Casimir inequalities for the spin-(3/2, ½, 3/2) Heisenberg strip of corner-sharing triangles with pendant spins

Each cell n ∈ ℤ has spins aₙ, bₙ and cₙ of lengths 3/2, ½ and 3/2 (ħ = 1), and

H = Σₙ [2 (aₙ·bₙ + bₙ·aₙ₊₁ + aₙ·aₙ₊₁) + 3 bₙ·cₙ].

Bound the ground-state energy per cell, e, in exact rationals by adding angular momenta.

Bounds and percentage ranges are rounded outwards (lower ends down, upper ends up). The gap and percentages come from the printed bounds.

Averaged over n, let x = ⟨aₙ·bₙ + bₙ·aₙ₊₁⟩/2, y = ⟨aₙ·aₙ₊₁⟩ and z = ⟨bₙ·cₙ⟩, so that e = 4x + 2y + 3z. A block here is two groups of spins, with one coupling inside each and one between them. The pairs in a group of total length A add up to [A(A + 1) − Σs(s + 1)]/2, and groups of lengths A ≥ B have a scalar product in [−B(A + 1), AB]. A block's lowest level, averaged over its images under the lattice's symmetries, is a linear inequality on the means, and a linear program combines these.

Single bonds give x ≥ −5/4, y ≥ −15/4 and z ≥ −5/4, so e ≥ −5 − 15/2 − 15/4 = −65/4 = −16.25.

Blocks of three spins:
- (a₁ + b₁ + a₂)² ≥ 3/4 (spin ½ or more) puts its three pairs' sum at or above (3/4 − 2×15/4 − 3/4)/2, so 2x + y ≥ −15/4 (the last optimum had −25/4).
Then e = 2(2x + y) + 3z ≥ −15/2 − 15/4 = −45/4 = −11.25. An optimal point is x = −1/2, y = −11/4, z = −5/4. Such blocks of four, five or six gain nothing in x, y and z alone.

Bring in the uncoupled p = ⟨aₙ·cₙ + cₙ·aₙ₊₁⟩/2, which must cancel in the end:
- With a₁ + c₁ + a₂ of length ½, 3/2, 5/2, 7/2 or 9/2, 5 b₁·(a₁ + c₁ + a₂) + a₁·c₁ + a₁·a₂ + c₁·a₂ is at least −9, −10, −10, −9 or −7, so 10x + y + 5z + 2p ≥ −10.
- a₂·(a₁ + a₃) ≥ −3/2×(3 + 1), so y ≥ −3.
- With a₁ + a₂ of length 0, 1, 2 or 3, −2 c₁·(a₁ + a₂) + 3 a₁·a₂ is at least 0 − 45/4 = −45/4, −3 − 33/4 = −45/4, −6 − 9/4 = −33/4 or −9 + 27/4 = −9/4, so 3y − 4p ≥ −45/4.
Then e = (2/5)(10x + y + 5z + 2p) + y + (1/5)(3y − 4p) + z ≥ −4 − 3 − 9/4 − 5/4 = −21/2 = −10.5. An optimal point is x = −3/16, y = −3, z = −5/4, p = 9/16.

Bring in the uncoupled q = ⟨aₙ·bₙ₊₁ + bₙ·aₙ₊₂⟩/2 and r = ⟨aₙ·aₙ₊₂⟩, which must cancel in the end:
- With a₁ + b₁ + a₃ of length ½, 3/2, 5/2 or 7/2, 7 a₂·(a₁ + b₁ + a₃) + 3 (a₁·b₁ + a₁·a₃ + b₁·a₃) is at least −35/4 − 45/4 = −20, −105/4 − 27/4 = −33, −147/4 + 3/4 = −36 or −189/4 + 45/4 = −36, so 10x + 14y + 3q + 3r ≥ −36.
- With a₁ + b₁ of length 1 or 2, −4 a₃·(a₁ + b₁) + 3 a₁·b₁ is at least −6 − 15/4 = −39/4 or −12 + 9/4 = −39/4, so 3x − 4q − 4r ≥ −39/4.
Then e = (36/125)(10x + y + 5z + 2p) + (16/175)(10x + 14y + 3q + 3r) + (12/175)(3x − 4q − 4r) + (18/125)(3y − 4p) + (39/25)z ≥ −72/25 − 576/175 − 117/175 − 81/50 − 39/20 = −1041/100 = −10.41. An optimal point is x = −21/100, y = −291/100, z = −5/4, p = 63/100, q = 3/100, r = 9/4.

All two-group blocks of up to six among seven consecutive spins (ordered a₁, b₁, c₁, a₂, …), with 13 unknowns, stay at −1041/100. The uncoupled p, q and r were picked with hindsight, by trying subsets of the means in this program's certificate.

From above, take products of blocks in which two groups at full length are coupled to their least total spin. The projection theorem gives the moments, and a bond between blocks has their product. Periods of 1, 2 and 3 cells were searched.
- Single spins, repeated every two cells: point a₁, c₁, b₂ up and b₁, a₂, c₂ down. Then x = (−2×3/4 + 2×3/4)/4 = 0, y = −9/4 and z = −3/4, so e ≤ −27/4 = −6.75.
- Pairs, repeated every two cells: couple c₁ with b₁ to total spin 1, pointing up, so that ⟨b₁·c₁⟩ = −5/4, ⟨cᶻ₁⟩ = 5/4 and ⟨bᶻ₁⟩ = −1/4; likewise c₂ with b₂, pointing up; point a₁ up and a₂ down. Then x = (−2×3/8 + 2×3/8)/4 = 0, y = −9/4 and z = −5/4, so e ≤ −33/4 = −8.25.
- Up to five spins: nothing lower was found.

Numerically, locally translation-invariant density matrices on 7 spins certify e ≥ −9.965 (2 s for the best cluster tried), and a matrix-product state of bond dimension 32 certifies e ≤ −9.619 (4 s). The gap between the rational bounds −1041/100 and −33/4 is 2.16, about 22% of |e| ≈ 9.619. By the numerical bounds, the rational lower bound's own error is 20 to 37% of that gap.

The matrix-product state has x = −0.1144, y = −2.7491, z = −1.2212, p = 0.2415, q = 0.1043 and r = 1.7673 (uncertified). Its excess over −1041/100, which includes its own error, is the sum of each inequality's slack times its multiplier:

inequality | slack | multiplier | product
10x + y + 5z + 2p ≥ −10 | 0.4839 | 36/125 | 0.1394
10x + 14y + 3q + 3r ≥ −36 | 1.9834 | 16/175 | 0.1813
3x − 4q − 4r ≥ −39/4 | 1.9204 | 12/175 | 0.1317
3y − 4p ≥ −45/4 | 2.0367 | 18/125 | 0.2933
z ≥ −5/4 | 0.0288 | 39/25 | 0.0449

These products, from the rounded means, add up to 0.7906.